Consistent marginals for the spin-1 Heisenberg J₁–J₂ chain

Each site n ∈ ℤ has a spin Sₙ of length 1 (ħ = 1), and

H = Σₙ [Sₙ·Sₙ₊₁ + 2 Sₙ·Sₙ₊₂].

Bound the ground-state energy per site, e, by requiring a cluster's density matrix to look translation invariant.

Gaps and percentages come from the printed, rounded numbers, unless stated otherwise.

On S₁…S₅, sharing each term equally among its copies gives

K = (1/4) (S₁·S₂ + S₂·S₃ + S₃·S₄ + S₄·S₅) + (2/3) (S₁·S₃ + S₂·S₄ + S₃·S₅),

whose translates add up to H. The lowest sectors of K begin at −3.133 for total spin 0 (6 multiplets), −3.393 for 1 (15) and −2.653 for 2 (15). So e ≥ −3.393 (bounds are verified and rounded outwards). Averaged over translations, the true state has the same reduced density matrix (marginal) on S₁…S₄ and S₂…S₅, and minimizing ⟨K⟩ under that condition raises the bound to −3.055. To see what matters, each row below requires one more operator to have the same mean on all its copies in the cluster. Each was picked for its gain and simplicity, from up to 13 tried at that step.

operator | copies' means in the previous optimal density matrix | e ≥ | part of the full gain so far | lost if only this row is dropped (from unrounded values)
Sₙ·Sₙ₊₂ | −1.47, −1.96, −1.47 | −3.174 | 65% | 81%
Sₙ·Sₙ₊₁ | −0.84, 0.25, 0.25, −0.84 | −3.067 | 96% | 14%
(Sₙ·Sₙ₊₁)² | 1.24, 1.34, 1.34, 1.24 | −3.058 | 99% | 3%

The multipliers of these conditions add terms that cancel between translates. Rounded, they give the certificate

K′ = 0.17 S₁·S₂ + 0.33 S₂·S₃ + 0.33 S₃·S₄ + 0.17 S₄·S₅ + 0.99 S₁·S₃ + 0.02 S₂·S₄ + 0.99 S₃·S₅ − 0.06 (S₁·S₂)² + 0.06 (S₂·S₃)² + 0.05 (S₃·S₄)² − 0.05 (S₄·S₅)².

The lowest sectors of K′ begin at −3.056 for total spin 0, −3.0664 for 1 and −3.053 for 2. So e ≥ −3.067. The last row's −3.058 uses the multipliers before rounding, and the full −3.055 uses all the conditions, in separate certificates.

Matrix-product states of bond dimension χ give e ≤ −2.372 (χ = 2), −2.729 (χ = 4), −2.768 (χ = 8), −2.813 (χ = 16) and −2.848 (χ = 32). The best product state found has −2.062, so the correlation energy is about 0.786. The table's three lower bounds impose no condition, equal means for the terms of H, and equal marginals. The gap from the third to −2.848 is given relative to the correlation energy.

cluster | states | no condition | terms of H | marginals | gap | time
S₁S₂S₃ | 27 | −4 | −4 | −4 | 147% | 0.4 s
S₁…S₄ | 81 | −4.094 | −4 | −4 | 147% | 0.09 s
S₁…S₅ | 243 | −3.393 | −3.067 | −3.055 | 26% | 0.2 s
S₁…S₆ | 729 | −3.307 | −3.055 | −3.046 | 25% | 0.3 s
S₁…S₇ | 2187 | −3.149 | −3.025 | −3.016 | 21% | 3 s

Hence −3.016 ≤ e ≤ −2.848. The lower bound comes from the marginals on S₁…S₇, by a separate certificate that is not printed. On S₁…S₇, operators outside H close 5% of the gap left at −3.025.

uncertified mean | optimum on 5 spins | on 7 | trial state
Sₙ·Sₙ₊₁ | −0.122 | −0.033 | −0.110
Sₙ·Sₙ₊₂ | −1.466 | −1.491 | −1.369
(Sₙ·Sₙ₊₁)² | 1.366 | 1.354 | 1.379

The optimum has entropy 3.40 bits on S₁…S₅ but 3.69 on S₁…S₄, a drop that no translation-invariant state can have. On S₁…S₇ the drop is 1.6 bits.

With coefficient g on O = Sₙ·Sₙ₊₂, equal marginals within S₁…S₆ and freshly optimized trial states with χ ≤ 16 give:

g | e ≥ | e ≤ | product state | gap | ⟨O⟩ at the optimum | in the trial state
0.5 | −1.170 | −1.141 | −0.750 | 7.4% | −0.357 | 0.073
1 | −1.636 | −1.492 | −1.125 | 39% | −1.308 | −1.160
2 | −3.046 | −2.813 | −2.062 | 31% | −1.471 | −1.353
3 | −4.528 | −4.180 | −3.042 | 31% | −1.489 | −1.375
4 | −6.021 | −5.557 | −4.031 | 30% | −1.494 | −1.379